Which types of cubic operator raise the lower bound

Example 1: Cl···H···NH₂ with H1 1.67 Å from Cl and 1.13 Å from N (doublet), in 6-31G

The reacting complex Cl···H···NH₂, with H1 1.67 Å from Cl and 1.13 Å from N, in a straight line. Its nuclei are fixed at these points, in Å:
H1 0.65 −0.06 0
Cl −1.019 −0.003 0
N 1.78 −0.099 0
H4 2.104 0.403 −0.817
H5 2.104 0.403 0.817
We keep 15 electrons in 22 localized ROHF/6-31G orbitals of the doublet, and freeze 12 core electrons. Filled in Hartree–Fock: 1 = σ(H1–Cl), 2 = σ(H1–N), 3 = s(Cl), 4 = p(Cl), 5 = pz(Cl), 6 = σ(N–H4), 7 = σ(N–H5). Half filled: 8 = p(N). Empty: 9 = σ*(Cl–H1–N), 10 = σ*(N–H4), 11 = σ*(N–H5). Outer (empty, and beyond the valence shells): 12 = s on H1; 13–16 = s, px, py, pz on Cl; 17–20 = s, px, py, pz on N; 21 = s on H4; 22 = s on H5.

H is the Hamiltonian in these orbitals, defined by its integrals rounded to doubles, and E₀ is its lowest doublet energy, in this finite basis and not the continuum. Energies are in millihartree, measured from the Hartree–Fock energy, rounded to −515.55795 hartree. Hartree–Fock means the solution that our iterations reach, which need not be the lowest. Bounds are proved, rounding errors included, and other numbers are only computed. The bounds are rounded outwards, and the windows between them come from the printed numbers, as do percentages. A solve can stop short of its optimum, usually by under 0.1 millihartree, so two solves of the same program can differ slightly.

A lower bound L comes from a semidefinite program that writes H − L as a sum of squares, plus terms that vanish at this electron number and spin. The P, Q and G conditions supply the squares O†O in which O is a sum of terms a_p a_q (P), of terms a†_p a†_q (Q), or of terms a†_p a_q and a constant (G). The T2′ condition supplies (C + u)†(C + u) + (C + v)(C + v)†, whose three-body parts cancel. Here C is a sum of cubic terms a†_p a_q a_r, and u and v are sums of single annihilators. We take the state with S_z = S, and use the terms of T2′ that change S_z by ½. The dual program minimizes the energy over one- and two-electron density matrices that give the vanishing terms a zero mean and no allowed square a negative one. No real state need have these relaxed density matrices. A square's mean is a quadratic form in its coefficients, so each condition says that this form's matrix has no negative eigenvalue. To write it, we normal-order the terms with respect to Hartree–Fock, and count distinct products of spin-orbital operators as orthonormal.

An upper bound comes from a trial state, for which we try two or more choices of orbitals and starting point, suggested by a rough solve with T2′, and keep the most promising. Apart from the bound, we compute the state's second-order perturbation correction, from a random sample of its terms if there are too many to sum.

A selected-CI trial state of about 1.9 million determinants in natural orbitals gives E₀ ≤ −186.6, and second-order perturbation theory would lower its energy by 0.37. P, Q and G give E₀ ≥ −235.9, so the window between the bounds is 49.3 wide.

The whole T2′ matrix has rows for 22³ = 10648 index triples pqr. It gives E₀ ≥ −189.2, a window of 2.6. We now build it up by type, with u and v ranging over all orbitals. We sort the orbitals into classes: c = 1, 8 (most correlated, with an occupation in the trial state more than 0.2 from Hartree–Fock's); f = 2–7 (other filled); e = 9–11 (empty valence); o = 12–22 (outer). A pattern such as o†co stands for the terms a†_p a_q a_r with p in o, one of q and r in c and the other in o, and ∗ is any orbital. Each round tries adding each of several patterns, and keeps the one that gains most per new triple. We stop after 11 rounds, or sooner if we have 94% of the whole matrix's gain or fewer than three candidates.

Before trying a change, we find the lowest and the fifth-lowest eigenvalue of the enlarged T2′ matrix at the present relaxed density matrices, in thousandths. A negative eigenvalue is a violation, and any above −0.05 is shown as 0.

We consider the patterns with at most one ∗. A round's candidates are those that hold under 45% of all triples and would add something, counting as one any that would add the same triples. If that makes 20 or more, we cut them down to those that would add at least 10% to our triples, or at least 2% of all triples. If there are more than twelve candidates, we make a quick estimate of the lowest eigenvalue with each, and try the seven with the lowest ratio of that to (new triples)^0.6, and four others at random.

Round 1. We try 11 of the 66 candidates.
pattern | new triples | lowest eigenvalue | fifth
c†fe | 72 | −1.0 | 0
c†fo | 264 | −1.2 | 0
c†f∗ | 456 | −2.5 | −1.6
f†cf | 144 | −0.1 | 0
f†ff | 216 | −2.2 | 0
f†fe | 216 | −2.8 | −1.5
f†e∗ | 738 | −4.9 | −2.9
e†f∗ | 684 | −3.8 | −2.2
e†oo | 363 | 0 | 0
∗†ff | 792 | −4.1 | −2.0
∗†fe | 792 | −4.0 | −3.1
Gains (here and below, from the unrounded bounds), largest first: ∗†fe 0.91, ∗†ff 0.89, e†f∗ 0.87, f†e∗ 0.70, c†f∗ 0.15, f†fe 0.08, c†fe 0.01, c†fo 0.01, f†cf 0.00, f†ff 0.00, e†oo 0.00.
We add e†f∗, which makes 684 triples and gives E₀ ≥ −235.1, a window of 48.5.

Round 2, with e†f∗. We try 11 of the 51 candidates.
pattern | new triples | lowest eigenvalue | fifth
c†c∗ | 168 | −7.5 | −2.8
c†fe | 72 | −2.4 | −1.4
f†cf | 144 | −3.9 | −1.9
f†ce | 72 | −3.1 | −0.6
f†co | 264 | −1.5 | −0.5
f†o∗ | 2178 | −5.9 | −3.9
e†o∗ | 693 | −1.4 | −0.9
∗†cc | 88 | −4.3 | −1.4
∗†cf | 456 | −8.7 | −3.5
∗†ce | 264 | −4.9 | −3.6
∗†ee | 198 | −4.1 | −3.6
Gains, largest first: f†o∗ 4.5, ∗†cf 3.0, ∗†ce 2.6, c†c∗ 2.5, ∗†ee 2.0, f†cf 0.85, ∗†cc 0.82, f†ce 0.65, e†o∗ 0.63, c†fe 0.42, f†co 0.29.
We add c†c∗, which makes 852 triples and gives E₀ ≥ −232.5, a window of 45.9.

Round 3, with e†f∗ and c†c∗. We try 11 of the 45 candidates.
pattern | new triples | lowest eigenvalue | fifth
c†f∗ | 408 | −6.9 | −3.4
f†cf | 144 | −3.2 | −2.2
f†c∗ | 504 | −8.4 | −4.6
f†ff | 216 | −3.8 | −2.2
f†fo | 792 | −2.5 | −1.6
f†e∗ | 738 | −8.9 | −5.0
o†c∗ | 924 | −5.0 | −2.6
∗†ce | 240 | −4.7 | −2.3
∗†ff | 684 | −8.7 | −4.1
∗†fe | 684 | −4.9 | −3.9
∗†fo | 2508 | −5.5 | −3.6
Gains, largest first: ∗†ff 8.7, ∗†fo 7.7, f†e∗ 6.0, f†c∗ 4.6, ∗†fe 4.5, o†c∗ 4.2, c†f∗ 3.5, ∗†ce 2.6, f†ff 2.4, f†fo 1.8, f†cf 1.2.
We add ∗†ff, which makes 1536 triples and gives E₀ ≥ −223.9, a window of 37.3.

Round 4, with e†f∗, c†c∗ and ∗†ff. We try 11 of the 37 candidates.
pattern | new triples | lowest eigenvalue | fifth
c†f∗ | 336 | −3.0 | −2.5
c†o∗ | 638 | −3.4 | −2.3
f†c∗ | 504 | −7.1 | −3.6
f†fe | 216 | −3.4 | −2.0
f†oo | 726 | −2.2 | −1.0
e†c∗ | 180 | −3.0 | −2.1
o†cf | 264 | −3.7 | −2.2
o†f∗ | 2112 | −4.1 | −3.0
∗†cf | 408 | −4.7 | −2.8
∗†ce | 240 | −3.6 | −1.7
∗†ee | 198 | −3.4 | −2.5
Gains, largest first: o†f∗ 12.6, ∗†cf 8.7, o†cf 7.3, f†c∗ 4.1, c†o∗ 3.0, e†c∗ 2.9, ∗†ce 2.8, c†f∗ 2.7, ∗†ee 2.5, f†fe 2.3, f†oo 1.6.
We add o†cf, which makes 1800 triples and gives E₀ ≥ −216.6, a window of 30.0.

Round 5, with e†f∗, c†c∗, ∗†ff and o†cf. We try 11 of the 35 candidates.
pattern | new triples | lowest eigenvalue | fifth
c†e∗ | 222 | −2.8 | −1.7
f†c∗ | 504 | −6.7 | −3.5
f†fe | 216 | −3.7 | −2.3
f†oo | 726 | −2.0 | −0.7
e†c∗ | 180 | −3.8 | −2.4
e†e∗ | 261 | −3.1 | −2.2
o†c∗ | 660 | −2.7 | −1.7
o†f∗ | 1848 | −2.8 | −2.1
o†o∗ | 3993 | −3.8 | −2.7
∗†ce | 240 | −3.7 | −1.6
∗†ee | 198 | −3.4 | −2.4
Gains, largest first: o†o∗ 8.3, o†f∗ 5.3, o†c∗ 5.2, f†c∗ 4.1, e†c∗ 3.7, ∗†ce 3.0, ∗†ee 3.0, e†e∗ 2.4, c†e∗ 2.0, f†fe 2.0, f†oo 1.3.
We add e†c∗, which makes 1980 triples and gives E₀ ≥ −212.9, a window of 26.3.

Round 6, with e†f∗, c†c∗, ∗†ff, o†cf and e†c∗. We try 11 of the 34 candidates.
pattern | new triples | lowest eigenvalue | fifth
c†fo | 264 | −2.9 | −1.3
c†f∗ | 336 | −2.9 | −2.4
c†e∗ | 222 | −2.5 | −1.1
f†c∗ | 504 | −5.1 | −3.3
f†fe | 216 | −3.0 | −1.9
f†e∗ | 738 | −4.3 | −3.3
e†e∗ | 225 | −2.0 | −1.3
e†oo | 363 | −0.4 | −0.3
o†o∗ | 3993 | −3.9 | −2.5
∗†fe | 684 | −4.0 | −2.8
∗†ee | 198 | −2.7 | −1.8
Gains, largest first: o†o∗ 9.0, ∗†fe 4.3, f†e∗ 3.9, f†c∗ 3.5, ∗†ee 2.0, c†f∗ 1.9, f†fe 1.8, c†e∗ 1.5, e†e∗ 1.0, c†fo 0.98, e†oo 0.50.
We add ∗†ee, which makes 2178 triples and gives E₀ ≥ −210.9, a window of 24.3.

Round 7, with e†f∗, c†c∗, ∗†ff, o†cf, e†c∗ and ∗†ee. We try 11 of the 29 candidates.
pattern | new triples | lowest eigenvalue | fifth
c†fo | 264 | −2.7 | −1.2
c†f∗ | 336 | −2.7 | −2.1
c†oo | 242 | −0.8 | −0.2
c†o∗ | 638 | −3.2 | −2.1
f†c∗ | 504 | −4.9 | −2.7
f†fe | 216 | −1.7 | −0.8
f†f∗ | 1152 | −4.1 | −2.3
f†eo | 396 | −1.0 | −0.5
f†o∗ | 2178 | −3.5 | −2.3
o†fo | 1452 | −2.5 | −1.9
∗†fe | 684 | −3.7 | −2.3
Gains, largest first: f†o∗ 6.1, f†f∗ 4.4, o†fo 4.3, ∗†fe 3.7, f†c∗ 3.5, c†o∗ 2.3, c†f∗ 1.9, f†fe 1.3, c†fo 1.0, f†eo 0.88, c†oo 0.57.
We add f†c∗, which makes 2682 triples and gives E₀ ≥ −207.4, a window of 20.8.

Round 8, with e†f∗, c†c∗, ∗†ff, o†cf, e†c∗, ∗†ee and f†c∗. We try 11 of the 26 candidates.
pattern | new triples | lowest eigenvalue | fifth
c†fo | 264 | −2.2 | −0.7
c†f∗ | 336 | −2.5 | −1.1
c†o∗ | 638 | −2.9 | −1.3
f†fe | 216 | −1.3 | −0.4
f†f∗ | 1008 | −1.8 | −1.0
f†e∗ | 612 | −1.4 | −0.9
f†oo | 726 | −2.2 | −1.1
o†c∗ | 660 | −2.8 | −1.7
o†fe | 396 | −1.2 | −0.9
o†oo | 1331 | −1.4 | −0.9
∗†fe | 684 | −2.8 | −1.7
Gains, largest first: o†c∗ 6.5, o†oo 2.9, ∗†fe 2.9, f†f∗ 2.8, f†oo 2.4, c†o∗ 2.2, f†e∗ 1.7, o†fe 1.6, c†f∗ 1.2, f†fe 0.86, c†fo 0.76.
We add o†c∗, which makes 3342 triples and gives E₀ ≥ −200.9, a window of 14.3.

Round 9, with e†f∗, c†c∗, ∗†ff, o†cf, e†c∗, ∗†ee, f†c∗ and o†c∗. We try 11 of the 24 candidates.
pattern | new triples | lowest eigenvalue | fifth
c†fo | 264 | −1.7 | −0.6
c†f∗ | 336 | −1.9 | −0.8
c†o∗ | 638 | −2.4 | −1.1
f†fe | 216 | −1.0 | −0.4
f†eo | 396 | −0.7 | −0.4
f†o∗ | 1914 | −2.0 | −1.4
o†fe | 396 | −1.4 | −1.0
o†eo | 726 | −1.5 | −0.7
o†o∗ | 3509 | −2.2 | −1.8
∗†fe | 684 | −2.3 | −1.5
∗†fo | 2508 | −2.0 | −1.9
Gains, largest first: o†o∗ 6.2, ∗†fo 5.8, f†o∗ 4.5, ∗†fe 3.1, o†fe 1.9, c†o∗ 1.4, f†eo 1.0, o†eo 0.97, f†fe 0.89, c†f∗ 0.85, c†fo 0.54.
We add o†fe, which makes 3738 triples and gives E₀ ≥ −199.1, a window of 12.5.

Round 10, with e†f∗, c†c∗, ∗†ff, o†cf, e†c∗, ∗†ee, f†c∗, o†c∗ and o†fe. We try 11 of the 21 candidates.
pattern | new triples | lowest eigenvalue | fifth
c†fo | 264 | −1.7 | −0.6
c†f∗ | 336 | −1.9 | −0.7
c†o∗ | 638 | −2.3 | −1.1
f†fe | 216 | −1.0 | −0.3
f†fo | 792 | −0.7 | −0.5
f†eo | 396 | −0.6 | −0.4
f†oo | 726 | −1.4 | −0.8
o†fo | 1452 | −1.9 | −1.7
o†eo | 726 | −1.5 | −0.6
∗†fe | 288 | −2.2 | −1.2
∗†oo | 2662 | −2.1 | −1.1
Gains, largest first: o†fo 4.4, ∗†oo 3.1, f†oo 1.7, f†fo 1.4, ∗†fe 1.3, c†o∗ 1.2, o†eo 0.94, f†fe 0.90, f†eo 0.88, c†f∗ 0.84, c†fo 0.53.
We add ∗†fe, which makes 4026 triples and gives E₀ ≥ −197.8, a window of 11.2.

Round 11, with e†f∗, c†c∗, ∗†ff, o†cf, e†c∗, ∗†ee, f†c∗, o†c∗, o†fe and ∗†fe. We try 11 of the 18 candidates.
pattern | new triples | lowest eigenvalue | fifth
c†fo | 264 | −1.6 | −0.5
c†eo | 132 | −0.3 | −0.1
c†oo | 242 | −0.3 | −0.1
c†o∗ | 638 | −2.2 | −1.1
f†fo | 792 | −0.7 | −0.5
f†oo | 726 | −1.3 | −0.7
f†o∗ | 1914 | −1.7 | −1.0
e†eo | 198 | −0.2 | −0.1
o†fo | 1452 | −1.8 | −1.6
∗†fo | 2508 | −1.9 | −1.8
∗†oo | 2662 | −2.0 | −1.0
Gains, largest first: ∗†fo 5.3, o†fo 4.2, f†o∗ 3.8, ∗†oo 2.9, f†oo 1.6, f†fo 1.3, c†o∗ 1.2, c†fo 0.54, c†eo 0.33, c†oo 0.29, e†eo 0.29.
We add o†fo, which makes 5478 triples and gives E₀ ≥ −193.6, a window of 7.0.

So 51% of the triples gain 42.3 of the possible 46.7, or 91%.

Example 2: Cl···H···NH₂ with H1 1.32 Å from Cl and 1.71 Å from N (doublet), in 6-31G

The definitions and methods carry over from above, with every symbol now referring to this example.

The reacting complex Cl···H···NH₂, with H1 1.32 Å from Cl and 1.71 Å from N, in a straight line. Its nuclei are fixed at these points, in Å:
H1 0.237 −0.046 0
Cl −1.082 −0.001 0
N 1.946 −0.105 0
H4 2.27 0.397 −0.817
H5 2.27 0.397 0.817
We keep 15 electrons in 22 localized ROHF/6-31G orbitals of the doublet, and freeze 12 core electrons. Filled in Hartree–Fock: 1 = σ(H1–Cl), 2 = s(Cl), 3 = pz(Cl), 4 = p(Cl), 5 = sp(N), 6 = σ(N–H4), 7 = σ(N–H5). Half filled: 8 = p(N). Empty: 9 = σ*(H1–Cl), 10 = σ*(N–H4), 11 = σ*(N–H5). Outer (empty, and beyond the valence shells): 12 = s on H1; 13–16 = s, px, py, pz on Cl; 17–20 = s, px, py, pz on N; 21 = s on H4; 22 = s on H5.

Energies are in millihartree, measured from the Hartree–Fock energy, rounded to −515.57401 hartree.

A selected-CI trial state of about 2 million determinants in localized orbitals gives E₀ ≤ −163.9, and second-order perturbation theory would lower its energy by 0.14. P, Q and G give E₀ ≥ −200.5, so the window between the bounds is 36.6 wide.

The whole T2′ matrix has rows for 22³ = 10648 index triples pqr. It gives E₀ ≥ −164.9, a window of 1.0. We now build it up by type, with u and v ranging over all orbitals. We sort the orbitals into classes: f = 1–7 (filled); h = 8 (half filled); e = 9–22 (empty). A pattern such as e†fe stands for the terms a†_p a_q a_r with p in e, one of q and r in f and the other in e.

We consider the patterns with a class for every index.

Round 1. We try 11 of the 18 candidates.
pattern | new triples | lowest eigenvalue | fifth
f†ff | 343 | −0.7 | −0.5
f†fh | 98 | −1.6 | −0.1
f†fe | 1372 | −3.5 | −2.7
f†ee | 1372 | −6.0 | −4.5
h†ff | 49 | 0 | 0
h†fh | 14 | 0 | 0
h†fe | 196 | −2.0 | −0.9
h†hh | 1 | 0 | 0
e†ff | 686 | −5.7 | −2.5
e†fe | 2744 | −3.9 | −3.2
e†ee | 2744 | −1.8 | −1.5
Gains (here and below, from the unrounded bounds), largest first: e†fe 5.6, e†ff 3.6, f†ee 3.5, f†fe 2.0, e†ee 0.48, h†fe 0.08, f†fh 0.02, f†ff 0.01, h†ff 0.00, h†fh 0.00, h†hh 0.00.
We add e†ff, which makes 686 triples and gives E₀ ≥ −196.9, a window of 33.0.

Round 2, with e†ff. We try 11 of the 17 candidates.
pattern | new triples | lowest eigenvalue | fifth
f†fh | 98 | −2.1 | −1.5
f†fe | 1372 | −8.9 | −5.0
f†hh | 7 | −0.5 | −0.1
f†he | 196 | −1.4 | −0.2
h†ff | 49 | −5.4 | −0.7
h†fh | 14 | −3.9 | −0.8
h†fe | 196 | −2.8 | −1.8
h†hh | 1 | −0.4 | 0
h†he | 28 | −3.9 | −1.2
e†fh | 196 | −5.1 | −1.8
e†fe | 2744 | −4.0 | −3.2
Gains, largest first: f†fe 7.3, e†fe 6.1, e†fh 3.5, h†ff 1.3, h†fh 1.2, h†he 1.2, h†fe 0.60, f†he 0.36, f†fh 0.33, f†hh 0.07, h†hh 0.02.
We add h†fh, which makes 700 triples and gives E₀ ≥ −195.7, a window of 31.8.

Round 3, with e†ff and h†fh. We try 11 of the 16 candidates.
pattern | new triples | lowest eigenvalue | fifth
f†ff | 343 | −3.7 | −1.4
f†fh | 98 | −2.6 | −1.7
f†hh | 7 | −0.6 | −0.2
f†ee | 1372 | −4.4 | −3.0
h†ff | 49 | −5.7 | −0.8
h†fe | 196 | −3.1 | −1.6
h†hh | 1 | −0.4 | 0
h†he | 28 | −3.7 | −0.9
e†fh | 196 | −5.6 | −2.5
e†he | 392 | −2.6 | −1.1
e†ee | 2744 | −8.0 | −4.4
Gains, largest first: e†ee 4.1, e†fh 4.0, f†ee 2.7, h†ff 1.6, f†ff 1.5, h†he 1.1, h†fe 0.59, e†he 0.55, f†fh 0.34, f†hh 0.08, h†hh 0.02.
We add h†he, which makes 728 triples and gives E₀ ≥ −194.6, a window of 30.7.

Round 4, with e†ff, h†fh and h†he. We try 11 of the 15 candidates.
pattern | new triples | lowest eigenvalue | fifth
f†ff | 343 | −4.2 | −1.8
f†fh | 98 | −2.3 | −1.2
f†hh | 7 | −0.6 | −0.1
h†ff | 49 | −5.7 | −0.7
h†fe | 196 | −2.9 | −1.5
h†hh | 1 | −0.6 | 0
e†fh | 196 | −4.9 | −2.3
e†fe | 2744 | −4.7 | −3.5
e†hh | 14 | −0.2 | −0.1
e†he | 392 | −2.2 | −0.8
e†ee | 2744 | −7.0 | −4.4
Gains, largest first: e†fe 6.8, e†fh 3.9, e†ee 3.5, h†ff 1.8, f†ff 1.8, h†fe 0.87, e†he 0.54, f†fh 0.33, f†hh 0.13, e†hh 0.06, h†hh 0.03.
We add h†ff, which makes 777 triples and gives E₀ ≥ −192.8, a window of 28.9.

Round 5, with e†ff, h†fh, h†he and h†ff. We try 11 of the 14 candidates.
pattern | new triples | lowest eigenvalue | fifth
f†ff | 343 | −4.6 | −1.9
f†fh | 98 | −1.9 | −1.2
f†fe | 1372 | −9.0 | −4.5
f†hh | 7 | −0.6 | −0.1
f†ee | 1372 | −3.8 | −2.7
h†fe | 196 | −3.6 | −1.6
h†hh | 1 | −0.8 | 0
h†ee | 196 | −0.2 | −0.1
e†fh | 196 | −5.6 | −2.5
e†hh | 14 | −0.2 | −0.1
e†he | 392 | −1.7 | −0.7
Gains, largest first: f†fe 6.3, e†fh 5.0, f†ee 2.3, f†ff 1.9, h†fe 0.78, e†he 0.50, f†fh 0.30, f†hh 0.12, h†ee 0.07, e†hh 0.06, h†hh 0.05.
We add h†hh, which makes 778 triples and gives E₀ ≥ −192.8, a window of 28.9.

Round 6, with e†ff, h†fh, h†he, h†ff and h†hh. We try 11 of the 13 candidates.
pattern | new triples | lowest eigenvalue | fifth
f†ff | 343 | −4.6 | −1.9
f†fh | 98 | −1.9 | −1.3
f†fe | 1372 | −9.0 | −4.4
f†hh | 7 | −0.6 | 0
f†he | 196 | −0.9 | −0.1
f†ee | 1372 | −3.8 | −2.7
h†fe | 196 | −3.7 | −1.7
h†ee | 196 | −0.2 | −0.1
e†fh | 196 | −5.7 | −2.5
e†fe | 2744 | −4.6 | −3.4
e†ee | 2744 | −6.5 | −4.0
Gains, largest first: e†fe 6.8, f†fe 6.3, e†fh 5.0, e†ee 3.7, f†ee 2.4, f†ff 1.9, h†fe 0.79, f†he 0.39, f†fh 0.30, f†hh 0.12, h†ee 0.07.
We add e†fh, which makes 974 triples and gives E₀ ≥ −187.8, a window of 23.9.

Round 7, with e†ff, h†fh, h†he, h†ff, h†hh and e†fh.
pattern | new triples | lowest eigenvalue | fifth
f†ff | 343 | −5.3 | −2.1
f†fh | 98 | −2.7 | −2.2
f†fe | 1372 | −9.4 | −4.8
f†hh | 7 | −0.3 | −0.1
f†he | 196 | −0.5 | −0.1
f†ee | 1372 | −4.1 | −2.6
h†fe | 196 | −3.7 | −1.6
h†ee | 196 | −0.1 | 0
e†fe | 2744 | −5.2 | −3.7
e†hh | 14 | −0.9 | −0.4
e†he | 392 | −1.8 | −0.9
e†ee | 2744 | −7.3 | −3.7
Gains, largest first: e†fe 7.3, f†fe 6.3, e†ee 3.7, f†ff 2.6, f†ee 2.6, h†fe 0.75, e†he 0.63, f†fh 0.49, e†hh 0.44, f†he 0.22, h†ee 0.10, f†hh 0.03.
We add e†hh, which makes 988 triples and gives E₀ ≥ −187.3, a window of 23.4.

Round 8, with e†ff, h†fh, h†he, h†ff, h†hh, e†fh and e†hh.
pattern | new triples | lowest eigenvalue | fifth
f†ff | 343 | −5.0 | −2.0
f†fh | 98 | −2.6 | −1.6
f†fe | 1372 | −9.3 | −4.7
f†hh | 7 | −0.4 | −0.1
f†he | 196 | −0.6 | −0.1
f†ee | 1372 | −4.3 | −2.7
h†fe | 196 | −3.5 | −1.5
h†ee | 196 | −0.1 | −0.1
e†fe | 2744 | −5.2 | −3.8
e†he | 392 | −1.9 | −1.0
e†ee | 2744 | −7.6 | −3.8
Gains, largest first: e†fe 7.4, f†fe 6.2, e†ee 3.5, f†ee 2.8, f†ff 2.4, e†he 0.78, h†fe 0.71, f†fh 0.47, f†he 0.28, h†ee 0.11, f†hh 0.04.
We add f†ff, which makes 1331 triples and gives E₀ ≥ −184.9, a window of 21.0.

Round 9, with e†ff, h†fh, h†he, h†ff, h†hh, e†fh, e†hh and f†ff.
pattern | new triples | lowest eigenvalue | fifth
f†fh | 98 | −2.4 | −1.3
f†fe | 1372 | −8.9 | −3.9
f†hh | 7 | −0.8 | −0.2
f†he | 196 | −1.3 | −0.2
f†ee | 1372 | −7.9 | −4.8
h†fe | 196 | −2.7 | −1.7
h†ee | 196 | −2.2 | −0.1
e†fe | 2744 | −5.7 | −4.9
e†he | 392 | −2.1 | −1.5
e†ee | 2744 | −7.4 | −2.6
Gains, largest first: e†fe 10.0, f†fe 5.4, f†ee 4.7, e†ee 3.3, e†he 1.2, h†fe 0.72, h†ee 0.50, f†fh 0.46, f†he 0.39, f†hh 0.07.
We add f†hh, which makes 1338 triples and gives E₀ ≥ −184.8, a window of 20.9.

Round 10, with e†ff, h†fh, h†he, h†ff, h†hh, e†fh, e†hh, f†ff and f†hh.
pattern | new triples | lowest eigenvalue | fifth
f†fh | 98 | −2.5 | −1.7
f†fe | 1372 | −8.9 | −4.0
f†he | 196 | −1.5 | −0.3
f†ee | 1372 | −7.8 | −4.9
h†fe | 196 | −2.5 | −1.6
h†ee | 196 | −2.1 | −0.1
e†fe | 2744 | −5.6 | −4.9
e†he | 392 | −3.7 | −2.0
e†ee | 2744 | −7.4 | −2.6
Gains, largest first: e†fe 10.0, f†fe 5.5, f†ee 4.7, e†ee 3.3, e†he 1.3, h†fe 0.70, h†ee 0.50, f†fh 0.47, f†he 0.40.
We add f†fh, which makes 1436 triples and gives E₀ ≥ −184.4, a window of 20.5.

Round 11, with e†ff, h†fh, h†he, h†ff, h†hh, e†fh, e†hh, f†ff, f†hh and f†fh.
pattern | new triples | lowest eigenvalue | fifth
f†fe | 1372 | −8.5 | −3.8
f†he | 196 | −1.4 | −0.5
f†ee | 1372 | −7.7 | −4.7
h†fe | 196 | −2.2 | −1.4
h†ee | 196 | −2.2 | −0.1
e†fe | 2744 | −5.6 | −4.8
e†he | 392 | −3.9 | −2.8
e†ee | 2744 | −7.1 | −2.5
Gains, largest first: e†fe 10.3, f†fe 5.6, f†ee 4.8, e†ee 3.3, e†he 2.0, h†fe 0.67, h†ee 0.49, f†he 0.37.
We add e†he, which makes 1828 triples and gives E₀ ≥ −182.4, a window of 18.5.

So 17% of the triples gain 18.1 of the possible 35.6, or 51%.